Jaynes–Cummings–Hubbard model on the strained honeycomb lattice at filling 2

Each site of the infinite strained honeycomb lattice (zigzag chains, joined by vertical bonds) holds any number of photons a, and one two-level atom with lowering operator σ, so that n = a†a + σ†σ counts excitations. A site has 2 zigzag bonds and 1 vertical bond.
H = −Σ_zigzag K_ij − ½ Σ_vertical K_ij + Σ u_i, with K_ij = a_i†a_j + h.c. and u = −60(a†σ + σ†a).
Bound e, the lowest energy per site at mean density ⟨n⟩ = 2.

Bounds and percentage ranges are rounded outwards (lower ends down, upper ends up), and the tail's coefficients down. Gaps and other percentages come from the printed numbers.

Anderson's bound writes H as a sum of overlapping cluster Hamiltonians h, each at least its lowest level. A chemical potential handles the density: replacing u by v = u + 23n shifts e by 46. Each h conserves N = Σ n, so small N can be diagonalized (levels at or near the minimum are rounded down, to certified floors). For the tail of large N, h is bounded by a sum of one-site floors, since ±K_ij ≤ n_i + n_j, and a tangent to the lower polariton, −60√n, gives u ≥ −247/4 − (3600/247)n.
A zigzag bond has h = −K₁₂ + 0.4(v₁ + v₂). For N = 0…7 the lowest levels are 0, −15.305, −29.704, −31.871, −32.8798, −32.753, −31.857, −30.369. For whole n the floor is 2.37n − 24.7 ≥ 2.3n − 24.7 on each end, so h ≥ 2.3N − 49.4, which is at least −31 from N = 8 on.
A vertical bond has 1/2 times the h of a zigzag bond.
So e ≥ −46 − 32.8798 + 1/2 × (−16.4399) ≥ −87.100.

Trial states bound e from above. The best Gutzwiller product of one-site states that was found has probabilities P(0), P(1), … ≈ <0.001, 0.219, 0.581, 0.181, 0.018, 0.001, <0.001, … with |⟨a⟩| = 1.06 and |⟨σ⟩| = 0.38. From its unrounded amplitudes, on-site energy −83.4986 and hopping −2.8336 give e ≤ −86.332. Products of clusters of 2 sites, holding 1/2 of the zigzag bonds, give −86.382. Those of 3 sites, holding 2/3 of the zigzag bonds, give −86.403.

In the table, a cluster's bonds first have equal weights within a class, each with its share of its ends. Then each u, n and bond gets its own weight. The chemical potential is optimized for every entry. Sectors up to the listed N (lower for a row's smaller clusters) are certified one by one, on symmetric states, which hold the lowest level by Perron–Frobenius. A star is all the bonds at one site. An asterisk means that the tail's floor is reached, so a higher N could do better. Gaps from the reweighted bounds to −86.403 are relative to T = 2.85, the size of the hopping energy in the cluster product.
clusters | sites | N ≤ | states in the largest sector | e ≥ (equal) | e ≥ (reweighted) | gap | seconds
bonds | 2, 2 | 18 | 37 | −87.100 | −87.100 | 24% | 0.1
pairs of adjacent bonds of one class + vertical bonds | 3, 2 | 19 | 742 | −86.885 | −86.867 | 16% | 0.9
stars | 4 | 34 | 53653 | −86.703 | −86.690* | 10% | 58

For the stars, leaving the weights of n or of u unoptimized gives −86.701 or −86.703. With all weights free, also making equivalent sites agree on every P(n) up to n = 5 gives −86.684. Thus −86.684 ≤ e ≤ −86.403, and the Gutzwiller bound is too high by 2.4% to 13% of T.

With the hopping scaled by s, using reweighted pairs of adjacent bonds of one class + vertical bonds:
s | e ≥ | Gutzwiller e ≤
1/4 | −85.014 (limited by the tail) | −84.852
1/2 | −85.480 (limited by the tail) | −85.086
3/4 | −86.129 | −85.654
5/4 | −87.651 | −87.061
3/2 | −88.462 | −87.822
2 | −90.135 | −89.401
As e is concave in s, the true hopping energy at s = 1 is at least (−90.135 + 86.403)/1 = −3.732 and at most (−86.403 + 85.014)/0.75 = −1.852.